10 to 79 fermions held together by anharmonic springs

N identical fermions move in the three-dimensional continuum at zero total momentum, with H = Σpᵢ²/2m + Σv(rᵢⱼ) over all pairs and v(r) = r² + 0.1 r⁴. Units are ħ = m = 1. They have four spin states. Bound the bottom E of the spectrum when these hold 3 + 3 + 2 + 2, 5 + 5 + 5 + 4, 7 + 7 + 7 + 7 or 20 + 20 + 20 + 19 particles.

Bounds are rounded outwards (lower ones down, upper ones up), with each boson energy in the summary rounded up. Gaps come from the printed numbers.

Pairs. At zero total momentum H is the sum over pairs of ap² + v with a = 2/N (Hall–Post), so an even pair is above that operator's lowest even level, and an odd pair above its lowest odd one. Even pairs outnumber odd ones by at most Σ(column − row) over the Young diagram whose columns are the spin populations.
Stars. H is also half the sum, over each choice of a central particle, of the others moving independently around it in ap² + v with a = 1/(N − 1) (Lévy-Leblond). They must fill its levels by Pauli's rule. Let Fₙ be the sum of the lowest n states; labels such as 1p count the levels within a partial wave. A spin state with n particles then contributes [(N − n)Fₙ + nFₙ₋₁]/2.
Upper bounds come from determinants of oscillator orbitals, the lowest being exp(−r²/2s), filled in the order x, y, z, xx, xy, xz, yy, …. With Q quanta, their internal kinetic energy is (Q + (3/2)(N − 1))/2s, and their potential energy is a sum of Talmi integrals Iₖ, the means of v in the densities r²ᵏ exp(−r²/2s). As v is convex in r², any tangent α + λr² lies below it, and that solvable problem bounds E from the same side (envelope theory).

N = 3 + 3 + 2 + 2. At a = 1/5 the even and odd levels are at least 1.409 and 2.388. The diagram gives 5, so at least 20 of the 45 pairs are odd, and E ≥ 25 × 1.409 + 20 × 2.388 ≥ 82.9. At a = 1/9 the lowest states are at or above 1.038 (1s) and 1.754 (1p ×3), so E ≥ 7 F₃ + 11 F₂ + 2 F₁ = 7 × 4.546 + 11 × 2.792 + 2 × 1.038 ≥ 64.6. The determinant has Q = 6 and ⟨H⟩ = 9.75/s + (87/4)I₀ + (33/2)I₁ + (27/4)I₂. At s = 0.198, I₀, I₁, … ≈ 0.6528, 1.127, 1.633, so ⟨H⟩ ≈ 49.24 + 43.82 and E ≤ 93.1. The tangent at r = 0.944 has α ≈ −0.07941 and λ ≈ 1.178, so E ≥ 45α + 19.5√(20λ) ≥ 91.0.

N = 5 + 5 + 5 + 4. At a = 2/19 the even and odd levels are at least 1.009 and 1.705. The diagram gives −9, so at least 90 of the 171 pairs are odd, and E ≥ 81 × 1.009 + 90 × 1.705 ≥ 235.1. At a = 1/18 the lowest states are at or above 0.726 (1s), 1.223 (1p ×3) and 1.729 (1d ×5), so E ≥ 21 F₅ + 15 F₄ + 2 F₃ = 21 × 6.124 + 15 × 4.395 + 2 × 3.172 ≥ 200.8. The determinant has Q = 18 and ⟨H⟩ = 22.5/s + (3783/64)I₀ + (591/8)I₁ + (699/32)I₂ + (45/4)I₃ + (315/64)I₄. At s = 0.146, I₀, I₁, … ≈ 0.46997, 0.80461, 1.1563, 1.5250, 1.9108, so ⟨H⟩ ≈ 154.11 + 139.04 and E ≤ 293.2. The tangent at r = 0.869 has α ≈ −0.05703 and λ ≈ 1.151, so E ≥ 171α + 45√(38λ) ≥ 287.8.

N = 7 + 7 + 7 + 7. At a = 1/14 the even and odd levels are at least 0.826 and 1.393. The diagram gives −42, so at least 210 of the 378 pairs are odd, and E ≥ 168 × 0.826 + 210 × 1.393 ≥ 431.2. At a = 1/27 the lowest states are at or above 0.590 (1s), 0.992 (1p ×3) and 1.400 (1d ×5), so E ≥ 42 F₇ + 14 F₆ = 42 × 7.766 + 14 × 6.366 ≥ 415.2. The determinant has Q = 36 and ⟨H⟩ = 38.25/s + (3387/32)I₀ + (1207/8)I₁ + (653/16)I₂ + (403/8)I₃ + (963/32)I₄. At s = 0.121, I₀, I₁, … ≈ 0.38496, 0.65624, 0.93924, 1.2339, 1.5404, so ⟨H⟩ ≈ 316.12 + 286.60 and E ≤ 602.8. The tangent at r = 0.842 has α ≈ −0.05026 and λ ≈ 1.142, so E ≥ 378α + 76.5√(56λ) ≥ 592.7.

N = 20 + 20 + 20 + 19. At a = 2/79 the even and odd levels are at least 0.4864 and 0.8165. The diagram gives −624, so on average at least 1852.5 of the 3081 pairs are odd, and E ≥ 1228.5 × 0.4864 + 1852.5 × 0.8165 ≥ 2110. At a = 1/78 the lowest states are at or above 0.3443 (1s), 0.5769 (1p ×3), 0.8118 (1d ×5), 0.8153 (2s), 1.0489 (1f ×7) and 1.0547 (2p ×3), so E ≥ 88.5 F₂₀ + 60 F₁₉ + 9.5 F₁₈ = 88.5 × 17.4557 + 60 × 16.4010 + 9.5 × 15.3463 ≥ 2674. The determinant has Q = 177 and ⟨H⟩ = 147/s + ⟨V⟩. At s = 0.0736, ⟨H⟩ ≈ 1997.3 + 1853.0 and E ≤ 3851. The tangent at r = 0.754 has α ≈ −0.03232 and λ ≈ 1.114, so E ≥ 3081α + 294√(158λ) ≥ 3800.

Summary. The first bound puts every pair in the even level. The gap is between the best lower bound and the upper one, relative to the trial state's kinetic energy.
N | no Pauli rule | parity | stars | envelope | upper bound | gap
3 + 3 + 2 + 2 | 63.4 | 82.9 | 64.6 | 91.0 | 93.1 | 4.3% (envelope)
5 + 5 + 5 + 4 | 172.5 | 235.1 | 200.8 | 287.8 | 293.2 | 3.5% (envelope)
7 + 7 + 7 + 7 | 312.2 | 431.2 | 415.2 | 592.7 | 602.8 | 3.2% (envelope)
20 + 20 + 20 + 19 | 1498 | 2110 | 2674 | 3800 | 3851 | 2.6% (envelope)
Subtracting the energy of a Gaussian state of as many bosons proves that antisymmetry costs at least 91.0 − 63.5 = 27.5 for N = 10, 287.8 − 172.8 = 115.0 for N = 19, 592.7 − 312.6 = 280.1 for N = 28 and 3800 − 1499 = 2301 for N = 79.